A one-dimensional mixture of one Bose gas and two Fermi gases with contact repulsion

Spinless particles fill an infinite line, with ħ = 1, total density 1 and pair potentials λc δ(x − x′). We bound the ground-state energy per particle, E, at λ = 0.02, 0.2, 0.5 and 5.

Species | Density | Mass | c with A | c with B | c with C
A (boson) | 0.7 | 1 | 5 | 1 | 1
B (fermion) | 0.2 | 0.5 | 1 | – | 3
C (fermion) | 0.1 | 0.5 | 1 | 3 | –

Bounds on E and e(γ) are rounded outwards (lower ones down, upper ones up). Gaps come from the printed numbers.

A Lieb–Liniger gas of density n, inverse mass μ and coupling g has the energy density μn³e(γ)/2, with γ = g/(μn). Here e rises from γ at weak coupling to π²/3, and is enclosed from its integral equation, at the unrounded γ. The lowest state of any symmetry is bosonic, so this is a lower bound for any set of species that share μ and g. Split H into such pieces, where the μ's of those that hold a species add to at most its 1/mass, and the g's of those that hold a pair to at most its λc. The pieces' energies add to a lower bound. Like fermions never meet, so their coupling counts as ∞.

λ | Piece | n | μ | g | γ | e(γ) ≥ | Energy
0.02 | ABC | 1 | 0.063 | 0.02 | 0.317 | 0.24803 | 0.007813
0.02 | BC | 0.3 | 0.022 | 0.04 | 6.06 | 1.9267 | 0.000572
0.02 | A | 0.7 | 0.937 | 0.08 | 0.122 | 0.10485 | 0.016849
0.02 | B | 0.2 | 1.915 | ∞ | ∞ | 3.2898 | 0.025200
0.02 | C | 0.1 | 1.915 | ∞ | ∞ | 3.2898 | 0.003150
So E ≥ 0.05358.
0.2 | ABC | 1 | 0.24 | 0.2 | 0.833 | 0.5547 | 0.06656
0.2 | BC | 0.3 | 0.22 | 0.4 | 6.06 | 1.926 | 0.00572
0.2 | A | 0.7 | 0.76 | 0.8 | 1.50 | 0.8637 | 0.11257
0.2 | B | 0.2 | 1.54 | ∞ | ∞ | 3.289 | 0.02026
0.2 | C | 0.1 | 1.54 | ∞ | ∞ | 3.289 | 0.00253
So E ≥ 0.2076.
0.5 | ABC | 1 | 0.29 | 0.5 | 1.72 | 0.9503 | 0.1378
0.5 | BC | 0.3 | 0.55 | 1 | 6.06 | 1.926 | 0.0143
0.5 | A | 0.7 | 0.71 | 2 | 4.02 | 1.589 | 0.1935
0.5 | B | 0.2 | 1.16 | ∞ | ∞ | 3.289 | 0.0153
0.5 | C | 0.1 | 1.16 | ∞ | ∞ | 3.289 | 0.0019
So E ≥ 0.362.
5 | ABC | 1 | 0.82 | 5 | 6.10 | 1.931 | 0.792
5 | BC | 0.3 | 1.18 | 10 | 28.2 | 2.871 | 0.046
5 | A | 0.7 | 0.18 | 20 | 159 | 3.208 | 0.099
So E ≥ 0.93.

From above, a group of species shares one Lieb–Liniger wavefunction, with μ averaged over its particles and g over its pairs. Groups that overlap are independent, and add the mean field λc n n′ for each two of their species.

λ | Group | n | μ | g | γ | e(γ) ≤ | Energy
0.02 | A | 0.7 | 1 | 0.1 | 0.143 | 0.12127 | 0.020798
0.02 | B | 0.2 | 2 | ∞ | ∞ | 3.2899 | 0.026319
0.02 | C | 0.1 | 2 | ∞ | ∞ | 3.2899 | 0.003290
Mean field adds 0.005400, so E ≤ 0.05581.
0.2 | A | 0.7 | 1 | 1 | 1.43 | 0.8329 | 0.14284
0.2 | B | 0.2 | 2 | ∞ | ∞ | 3.290 | 0.02632
0.2 | C | 0.1 | 2 | ∞ | ∞ | 3.290 | 0.00329
Mean field adds 0.05400, so E ≤ 0.2265.
0.5 | A | 0.7 | 1 | 2.5 | 3.57 | 1.492 | 0.2559
0.5 | B | 0.2 | 2 | ∞ | ∞ | 3.290 | 0.0263
0.5 | C | 0.1 | 2 | ∞ | ∞ | 3.290 | 0.0033
Mean field adds 0.1350, so E ≤ 0.421.
5 | A | 0.7 | 1 | 25 | 35.7 | 2.952 | 0.506
5 | BC | 0.3 | 2 | ∞ | ∞ | 3.290 | 0.089
Mean field adds 1.050, so E ≤ 1.65.

Method | λ = 0.02 | λ = 0.2 | λ = 0.5 | λ = 5
E ≥, pieces of one species (0.09 s per λ) | 0.05040 | 0.1724 | 0.285 | 0.53
E ≥, pieces of up to two species (0.09 s) | 0.05325 | 0.2053 | 0.356 | 0.81
E ≥, pieces of up to three species (0.07 s) | 0.05358 | 0.2076 | 0.362 | 0.93
E ≤, all independent | 0.05581 | 0.2265 | 0.421 | 1.89
E ≤, one group | 2.13842 | 2.1385 | 2.139 | 2.14
E ≤, all apart | 0.24812 | 0.6753 | 1.020 | 1.86
E ≤, best grouping | 0.05581 | 0.2265 | 0.421 | 1.65
best gap/upper bound | 4.0% | 8.3% | 14% | 44%